Inner projections for two electrons on a 3-sphere

Two electrons on the surface of a 3-sphere in ℝ⁴ have H = −½(∇₁² + ∇₂²) + V, with V = 10/r along the chord r, for unit radius. For a radius of 10 bohr the energy is E/100 hartree. E is the second level of symmetry ³P°, whose states are functions of r times z₁ − z₂.

Bounds are rounded outwards (lower ones down, upper ones up). Gaps come from the printed numbers.

Write the state as f(r) times the free state with orbital momenta 0 and 1. On f, H = 3/2 + K + V, and means ⟨…⟩ have the weight r⁴(4 − r²)^(1/2) on [0, 2]. Here Krᵏ = ¼k(k + 6) rᵏ − k(k + 3) rᵏ⁻², so Kr = −4/r + (7/4)r, Kr² = −10 + 4r² and Kr³ = −18r + (27/4)r³. Its levels are 0, 4, 10, 18, 28, … ⟨Krᵏ⟩ = 0 and ⟨r⟩ = μ = (512/105)/π ≈ 1.552140 give ⟨r⁻¹⟩ = (7/16)μ, ⟨r²⟩ = 5/2, ⟨r³⟩ = (8/3)μ, ⟨r⁴⟩ = 7, ⟨r⁵⟩ = (256/33)μ, ⟨r⁶⟩ = 21 and ⟨r⁷⟩ = (10240/429)μ.

Schwarz's inequality gives V ≥ |g⟩⟨g|/⟨g²/V⟩ for any g. Choosing g = (K − ε)f makes this weaker repulsion solvable: it lifts as many of K's levels above ε as the quadratic form G = ⟨fg⟩ + ⟨g²/V⟩ has negative directions. Try f = 1 − (2/5)r², with Kf = 4 − (8/5)r² and 1/V = r/10:
⟨f²⟩ = ⟨1 − (4/5)r² + (4/25)r⁴⟩ = 1 − 2 + 28/25 = 3/25
⟨rf²⟩ = ⟨r − (4/5)r³ + (4/25)r⁵⟩ = μ − (32/15)μ + (1024/825)μ = (89/825)μ.
So G ≈ 0.016744(ε − 4)² − 0.12000(ε − 4), negative from 4.000 to 11.167. K's next level is 10, so this proves only E − 3/2 ≥ 10.

At ε = 11.703, two of three levels must be lifted:
f = 1 + 2.35r − 4.43r² + 1.56r³
g = −9.4/r + 32.597 − 51.46955r + 34.12429r² − 7.72668r³
⟨fg⟩ ≈ −0.1632
⟨g²/V⟩ ≈ 0.06754;
f = 1 − 1.12r + 4.66r² − 2.55r³
g = 4.48/r − 58.303 + 57.04736r − 35.89598r² + 12.63015r³
⟨fg⟩ ≈ −14.62064
⟨g²/V⟩ ≈ 14.61952.
G ≈ [[−0.09566, −0.000117], [−0.000117, −0.00112]] is negative definite, so E − 3/2 ≥ 11.703. Bazley's projection on 2, 3, 4, 8 and 16 of K's eigenfunctions gives 10.000, 11.7031, 11.7044, 11.70612 and 11.706307.

Building f from the first n of 1, r, r², …, with Rayleigh–Ritz in the same, encloses E − 3/2. Gaps are relative to V's shift of this level, about 7.71.
n | lower | upper | gap | time
3 | 9.99 | 11.84 | 24% | 20 ms
4 | 11.7035 | 11.7083 | 0.062% | 10 ms
6 | 11.7063223009 | 11.7063223054 | 5.8×10⁻⁸% | 20 ms
So 13.2063223009 ≤ E ≤ 13.2063223054.